Consistent marginals for the spin-1 Heisenberg bond-alternating chain with biquadratic exchange

Each cell n ∈ ℤ has spins aₙ and bₙ of length 1 (ħ = 1), and

H = Σₙ [aₙ·bₙ + 0.25 bₙ·aₙ₊₁ − 2 (aₙ·bₙ)² − 0.5 (bₙ·aₙ₊₁)²].

Bound the ground-state energy per cell, e, by requiring a cluster's density matrix to look translation invariant.

Gaps and percentages come from the printed, rounded numbers, unless stated otherwise.

On the consecutive sites a₁, b₁, a₂, b₂, a₃ (written a₁…a₃), sharing each term equally among its copies gives

K = (1/2) (a₁·b₁ + a₂·b₂) + (1/8) (b₁·a₂ + b₂·a₃) − (a₁·b₁)² − (a₂·b₂)² − (1/4) [(b₁·a₂)² + (b₂·a₃)²],

whose translates add up to H. The lowest sectors of K begin at −7.424 for total spin 0 (6 multiplets), −10.7217 for 1 (15) and −7.327 for 2 (15). So e ≥ −10.7217 (bounds are verified and rounded outwards). Averaged over translations, the true state has the same reduced density matrix (marginal) on a₁b₁a₂ and a₂b₂a₃, and minimizing ⟨K⟩ under that condition raises the bound to −10.7030. To see what matters, each row below requires one more operator to have the same mean on all its copies in the cluster. Each was picked for its gain and simplicity, from up to 13 tried at that step.

operator | copies' means in the previous optimal density matrix | e ≥ | part of the full gain so far | lost if only this row is dropped (from unrounded values)
(aₙ·bₙ)² | 3.992, 3.957 | −10.7036 | 97% | 34%
(bₙ·aₙ₊₁)² | 1.430, 1.441 | −10.7035 | 97% | 2%
{aₙ·bₙ, bₙ·aₙ₊₁} (anticommutator) | 0.337, 0.329 | −10.7035 | 97% | 2%
{aₙ·aₙ₊₁, aₙ₊₁·bₙ} (anticommutator) | −2.739, −2.736 | −10.7031 | 99.5% | 2%

The multipliers of these conditions add terms that cancel between translates. Rounded, they give the certificate

K′ = 0.5 a₁·b₁ + 0.5 a₂·b₂ + 0.125 b₁·a₂ + 0.125 b₂·a₃ − 0.1 (a₁·b₁)² − 1.9 (a₂·b₂)² − 0.8 (b₁·a₂)² + 0.3 (b₂·a₃)² + 0.1 {a₁·b₁, b₁·a₂} − 0.1 {a₂·b₂, b₂·a₃} − 0.3 {a₁·a₂, a₂·b₁} + 0.3 {a₂·a₃, a₃·b₂}.

The lowest sectors of K′ begin at −10.412 for total spin 0, −10.7036 for 1 and −10.388 for 2. So e ≥ −10.7036. The last row's −10.7031 uses the multipliers before rounding, and the full −10.7030 uses all the conditions, in separate certificates.

Matrix-product states of bond dimension χ give e ≤ −8.423 (χ = 2), −10.6912 (χ = 4), −10.6990 (χ = 8) and −10.70107 (χ = 16 to 32). The best product state found has −6.25000, so the correlation energy is about 4.45107. The table's three lower bounds impose no condition, equal means for the terms of H, and equal marginals. The gap from the third to −10.70107 is given relative to the correlation energy.

best cluster tried of each length | states | no condition | terms of H | marginals | gap | time
a₁b₁a₂ | 27 | −10.742 | −10.742 | −10.742 | 0.92% | 0.3 s
a₁…b₂ | 81 | −10.742 | −10.742 | −10.742 | 0.92% | 0.06 s
a₁…a₃ | 243 | −10.7217 | −10.7030 | −10.7030 | 0.043% | 0.1 s
a₁…b₃ | 729 | −10.721 | −10.7030 | −10.7030 | 0.043% | 0.3 s
a₁…a₄ | 2187 | −10.715 | −10.70120 | −10.70119 | 0.0027% | 0.5 s
a₁…b₄ | 6561 | −10.714 | −10.70120 | −10.70119 | 0.0027% | 7 s

Hence −10.70119 ≤ e ≤ −10.70107. The lower bound comes from the marginals on a₁…b₄, by a separate certificate that is not printed. On a₁…b₄, operators outside H close 8% of the gap left at −10.70120.

uncertified mean | optimum on 5 spins | on 8 | trial state
aₙ·bₙ | −1.992 | −1.993 | −1.993
bₙ·aₙ₊₁ | −0.115 | −0.106 | −0.105
(aₙ·bₙ)² | 3.983 | 3.985 | 3.985
(bₙ·aₙ₊₁)² | 1.432 | 1.425 | 1.425
{aₙ·bₙ, bₙ·aₙ₊₁} | 0.332 | 0.307 | 0.305
{aₙ·aₙ₊₁, aₙ₊₁·bₙ} | −2.734 | −2.730 | −2.730

The optimum has entropy 1.58 bits on a₁…a₃ but 1.62 on a₁b₁a₂, a drop that no translation-invariant state can have. On a₁…b₄ the drop is 0.059 bits.

With coefficient g on O = (bₙ·aₙ₊₁)², equal marginals within a₁…a₄ and freshly optimized trial states with χ ≤ 16 give:

g | e ≥ | e ≤ | product state | gap | ⟨O⟩ at the optimum | in the trial state
−0.25 | −10.349392 | −10.349364 | −5.750000 | 0.00061% | 1.390 | 1.390
−0.5 | −10.70119 | −10.70107 | −6.25000 | 0.0027% | 1.425 | 1.425
−0.75 | −11.06257 | −11.06219 | −6.75000 | 0.0088% | 1.467 | 1.465
−1 | −11.4351 | −11.4339 | −7.2500 | 0.029% | 1.515 | 1.510
−1.5 | −12.2233 | −12.2159 | −8.2500 | 0.19% | 1.650 | 1.623